Magnetization steps of spins 1 on a rhombic dodecahedron

All 14 sites have spin s = 1. H = Σ J Sᵢ·Sⱼ over 24 bonds:
J = 1 on the path 1–2–…–13, 1–4, 1–6, 2–7, 2–13, 3–12, 4–11, 5–10, 6–9, 8–13, 8–14, 10–14, 12–14
Bound the lowest energy E(S) of each total spin. With M the total Sᶻ, which M are provably the ground state's in H − hM?

Bounds on E(S) are rounded outwards (lower ones down, upper ones up). Gaps, steps and percentages come from the printed numbers.

The polarized state has E(14) = 24×1 = 24. A magnon Σ uᵢS⁻ᵢ lowers this by ε if εuᵢ = Σⱼ J sⱼ(uᵢ − uⱼ). Here Σⱼ J sⱼ is 3 on {1,3,5,7,9,11,13,14} and 4 on {2,4,6,8,10,12}, which leads to ε(ε − 3)⁴(ε − 4)²(ε − 7)(ε² − 7ε + 8)³ = 0. The largest ε is 7. With each spin split into 2s spins 1/2, magnons are bosons whose hard cores and SᶻSᶻ repulsion (J > 0) only raise the energy, so E(14 − k) ≥ 24 − 7k, and ε is the saturation field. A mode with this ε has u = 3 on {1,3,5,7,9,11,13,14} and −4 on {2,4,6,8,10,12}.

For S = 5, split H − 4M into solvable pieces and their symmetry images, whose minima add up to a lower bound. S(A) sums the spins on the sites A, and a ⊗ b → c gives the sizes of two spins and of their sum. M′ is a piece's own M:
  (1/3) S₂·S(1,13) − (2/3)M′ is least at 1 ⊗ 2 → 1: (1/3)×(−3) − (2/3)×1 = −5/3 [12 images]
  (1/3) S(1,3)·S(2,4) − (2/3)M′ is least at 2 ⊗ 2 → 1: (1/3)×(−5) − (2/3)×1 = −7/3 [12 images]
Bonds in several pieces get their full J: 3×1/3 = 1 on 1–2 (and bonds equivalent by symmetry). The pieces' fields total 6×2/3 = 4 on every site. The sum is −12×5/3 − 12×7/3 = −48, so at M = S, E(S) ≥ −48 + 4S.

A moment bound minimizes ⟨H⟩ requiring only ⟨O†O⟩ ≥ 0 for spin polynomials O of a given degree (at degree 3, scalars and vectors on connected sites), and that S² acts as S(S+1) in the moments used. From degree 2 it also uses two facts about a sector's lowest state: ⟨[H, Sᵢ·Sⱼ×Sₖ]⟩ = 0, and ⟨[O, [H, O]]⟩ ≥ 0 for O = Σ c Sᵢ·Sⱼ. At S = 5 the sizes are 7 (<0.1 s), 145 (0.2 s) and 685 (1 s) moments. Certified bounds on E(S), with the pieces retuned for each S:
S | multiplets | magnons ≥ | pieces ≥ | degree 1 ≥ | degree 2 ≥ | degree 3 ≥ | trial ≤
13 | 13 | 17.000 | 16.800 | −4.501 | 16.768 | 16.999 | 17.000
12 | 91 | 10.000 | 9.600 | −11.001 | 10.042 | 10.349 | 10.399
11 | 441 | 3.000 | 2.400 | −17.001 | 3.818 | 4.166 | 4.244
10 | 1638 | −4.000 | −4.000 | −22.501 | −1.902 | −1.541 | −1.444
9 | 4914 | −11.000 | −10.000 | −27.501 | −7.115 | −6.764 | −6.652
8 | 12,285 | −18.000 | −15.429 | −32.001 | −11.818 | −11.493 | −11.372
7 | 26,091 | −25.000 | −20.000 | −36.001 | −16.008 | −15.720 | −15.596
6 | 47,619 | −32.000 | −24.000 | −39.501 | −19.681 | −19.437 | −19.316
5 | 75,075 | −39.000 | −28.000 | −42.501 | −22.836 | −22.638 | −22.524
4 | 102,102 | −46.000 | −30.000 | −45.001 | −25.469 | −25.314 | −25.213
3 | 118,482 | −53.000 | −30.000 | −47.001 | −27.578 | −27.455 | −27.375
2 | 113,841 | −60.000 | −30.000 | −46.730 | −29.106 | −29.023 | −29.004
1 | 83,097 | −67.000 | −30.000 | −43.269 | −27.037 | −26.842 | −26.586
0 | 30,537 | −74.000 | −30.000 | −38.570 | −25.044 | −24.687 | −24.256

Relative to the spectrum's width, about 24 + 29.004 = 53.004, the worst gaps to the trial energies are 94% for magnons (at S = 0), 11% for pieces (at S = 0), 41% for degree 1 (at S = 13), 1.5% for degree 2 (at S = 0) and 0.81% for degree 3 (at S = 0).

M = S is lowest wherever its trial energy − hS is below the lower bound − hS′ of every other spin S′. That proves these steps below saturation:
  M = 2 between h = 0 and −27.455 + 29.004 = 1.549
  M = 3 between h = −27.375 + 29.023 = 1.648 and −25.314 + 27.375 = 2.061
  M = 4 between h = −25.213 + 27.455 = 2.242 and −22.638 + 25.213 = 2.575
  M = 5 between h = −22.524 + 25.314 = 2.79 and −19.437 + 22.524 = 3.087
  M = 6 between h = −19.316 + 22.638 = 3.322 and −15.72 + 19.316 = 3.596
  M = 7 between h = −15.596 + 19.437 = 3.841 and −11.493 + 15.596 = 4.103
  M = 8 between h = −11.372 + 15.72 = 4.348 and −6.764 + 11.372 = 4.608
  M = 9 between h = −6.652 + 11.493 = 4.841 and −1.541 + 6.652 = 5.111
  M = 10 between h = −1.444 + 6.764 = 5.32 and 4.166 + 1.444 = 5.61
  M = 11 between h = 4.244 + 1.541 = 5.785 and 10.349 − 4.244 = 6.105
  M = 12 between h = 10.399 − 4.166 = 6.233 and 17 − 10.399 = 6.601
  M = 13 between h = 17 − 10.349 = 6.651 and 24 − 17 = 7
The widest of these, at 1/7 of the full M, spans 22% of the saturation field. With the upper and lower bounds swapped, the same test shows that S = 0 and 1 are never lowest at any h ≥ 0. The graph is bipartite, so Lieb–Mattis gives S = 2 at h = 0 without any numerics.